Weighted cluster bounds for the Hubbard model on the chain at n = 1/2

Spin-½ electrons move on an infinite one-dimensional lattice. The bonds are j–(j+1). Each site has two bonds.

  H = −Σ_bonds t T_ij + Σ_sites U d_i,

with T_ij = Σ_σ (c†_iσ c_jσ + h.c.), n_i = n_i↑ + n_i↓ and d_i = n_i↑ n_i↓. Here t = 1 and U = 4. There are n = 1/2 electrons per site, and e is the ground-state energy per site. How well do clusters of 2 to 8 sites, and stars, bound e from below?

Bounds are rounded outwards (lower ones down, upper ones up), and levels are rounded down unless marked “about”. Unless stated otherwise, gaps and percentages come from the printed numbers.

Single bonds. Sharing each site's terms equally among its bonds writes H as a sum of two-site operators h.
  1 per cell: h = −T_12 + 2(d_1 + d_2). Its covalent and even ionic singlets form [[0, −2], [−2, 2]]. With N = 0 to 4 electrons the lowest levels are 0, −1, 1 − √5 ≥ −1.2361, 1 and 4.
A bond holds N = 1 on average, and that level lies on the levels' lower convex hull, so e ≥ −1.

Stars. Give each site its own terms, with μ = −0.2, and half of each of its bonds. Its neighbours then enter through a single orbital 2, with hopping ½√(Σt²).
  Σt² = 2 × 1², so h = −√0.5 T_12 + 4 d_1 + 0.2 n_1, with lowest levels 0, 0.1 − 0.1√51 ≥ −0.6142, −0.9928, 2.3 − 0.1√491 ≥ 0.0841 and 4.4 for N = 0 to 4.
So e ≥ −0.9928 − 0.2 × 0.5 = −1.0928.

Upper bounds come from trial states. Uncorrelated sites, filled at random so as to minimize just the on-site terms, have energy 0. A Hartree–Fock state in a quadrupled cell (local spins up to 0.17, hardly any net spin) gives e ≤ −0.6809. Matrix-product states of bond dimension 16, 40 and 100 give e ≤ −0.7555, −0.7575 and −0.7579. A gap is the distance from a lower bound to −0.7579, relative to the energy 0.7579 gained over the uncorrelated sites.

Anderson's clusters. Averaging a ground state over the lattice's symmetries keeps its energy and gives equivalent terms equal means. So if a cluster operator h has the same total coefficient, for each type of term, as one cell of H − μ Σ n_i, then e − 0.5μ = ⟨h⟩, which is at least the lowest level λ of h over all sectors of particle number and Sᶻ. Each bound has its own best μ, and a cluster's means refer to a mixture of the lowest states of h with the right density. The table gives the lower bound on e when each total is shared equally, and when the shares are optimized.
row | sites | bonds | largest sector | equal weights | optimized | gap | seconds
(a) | 0 1 2 | 2 | 9 | −0.8949 | −0.8609 | 14% | <0.1
(b) | 0 1 2 3 | 3 | 36 | −0.9018 | −0.8547 | 13% | <0.1
(c) | 0 1 2 3 4 | 4 | 100 | −0.8304 | −0.8018 | 5.8% | 0.1
(d) | 0 1 2 3 4 5 | 5 | 400 | −0.8268 | −0.7917 | 4.5% | 0.3
(e) | 0 1 2 3 4 5 6 | 6 | 1225 | −0.8116 | −0.7815 | 3.1% | 0.8
(f) | 0 1 2 3 4 5 6 7 | 7 | 4900 | −0.8160 | −0.7809 | 3.0% | 9
With equal weights (b) and (f) each lose to some smaller cluster. Optimized, (c) with 5 sites beats every equal-weight row.

Number the sites as listed, from 1. Row (a) has bonds 12 23. Its optimized weights, at μ = −1.13, round to
  h = −(T_12 + T_23)/2 + 1.87(d_1 + d_3)/2 + 2.13 d_2 + 0.56(n_1 + n_3)/2 + 0.57 n_2.
With 0, 1, 2, … electrons the lowest levels are about 0.00, −0.297, −0.295, 0.28, 1.37, 3.28, 6.26. The proved minimum gives e ≥ −0.2969 − 1.13 × 0.5 = −0.8619. A separate certificate, not shown, has less rounded coefficients, and its own minimum over all particle numbers gives −0.8609.

Row (c) has bonds 12 23 34 45. Its optimized weights, at μ = −0.74, round to
  h = −0.36(T_12 + T_45)/2 − 0.64(T_23 + T_34)/2 + 0.55(d_1 + d_5)/2 + 2.07(d_2 + d_4)/2 + 1.38 d_3 + 0.11(n_1 + n_5)/2 + 0.38(n_2 + n_4)/2 + 0.25 n_3.
The levels are about 0.00, −0.29, −0.432, −0.431, −0.35, −0.07, 0.31, 0.91, 2.02, 3.55, 5.48. The proved minimum gives e ≥ −0.4322 − 0.74 × 0.5 = −0.8022. A separate certificate with less rounded coefficients gives −0.8018.

Row (d) has bonds 12 23 34 45 56. Its optimized weights, at μ = −0.71, round to
  h = −0.2(T_12 + T_56)/2 − 0.5(T_23 + T_45)/2 − 0.3 T_34 + 0.16(d_1 + d_6)/2 + 1.4(d_2 + d_5)/2 + 2.44(d_3 + d_4)/2 + 0.06(n_1 + n_6)/2 + 0.25(n_2 + n_5)/2 + 0.4(n_3 + n_4)/2.
The levels are about 0.00, −0.27, −0.412, −0.437, −0.434, −0.36, −0.24, 0.001, 0.35, 1.21, 2.15, 3.63, 5.42. The proved minimum gives e ≥ −0.4367 − 0.71 × 0.5 = −0.7917.

Row (e) has bonds 12 23 34 45 56 67. In its certificate, at μ = −0.8, h is the sum over rows of the coefficient times the average of the operators.
operators | equal share | mean at equal shares (uncertified) | optimized coefficient, rounded
T_ij, total −1:
  T_12, T_67 | 1/3 | 0.88 | −0.14
  T_23, T_56 | 1/3 | 0.96 | −0.36
  T_34, T_45 | 1/3 | 0.84 | −0.5
d_i, total 4:
  d_1, d_7 | 2/7 | 0.01 | 0.24
  d_2, d_6 | 2/7 | 0.03 | 0.98
  d_3, d_5 | 2/7 | 0.03 | 1.75
  d_4 | 1/7 | 0.02 | 1.03
n_i, total 0.8:
  n_1, n_7 | 2/7 | 0.37 | 0.06
  n_2, n_6 | 2/7 | 0.58 | 0.2
  n_3, n_5 | 2/7 | 0.55 | 0.34
  n_4 | 1/7 | 0.50 | 0.2
The levels are about 0.00, −0.23, −0.354, −0.382, −0.381, −0.33, −0.23, −0.05, 0.16, 0.51, 1.10, 1.83, 2.81, 4.08, 5.60. The proved minimum gives e ≥ −0.3823 − 0.8 × 0.5 = −0.7823. A separate certificate with less rounded coefficients gives −0.7815. Equal weights let ⟨n_2⟩ exceed ⟨n_1⟩ by 0.21, and the optimum brings both to about 0.50.

Reweighting (e) gains 0.0301, or 56% of its gap at equal weights. By the unrounded bounds of separate runs, reweighting only n_i gives 38% of that gain, only d_i gives 37% and only T_ij gives 7%. Reweighting all but n_i gives 50%, all but d_i gives 59% and all but T_ij gives 54%.

The gap 0.0236 of (e) splits among the terms of H by the difference of their uncertified means:
term | coefficient per site | mean in the bound | in the best trial state | part of the gap
T_ij | −1 | 0.8573 | 0.8323 | 0.0250
d_i | 4 | 0.0190 | 0.0186 | −0.0016
These approximate parts add up to 0.0234.

Result: −0.7809 ≤ e ≤ −0.7579, a gap of 3.0%. The lower bound comes from row (f), by a separate certificate that is not shown. The best mean-field energy found, −0.6809, is too high by 0.0770 to 0.1000.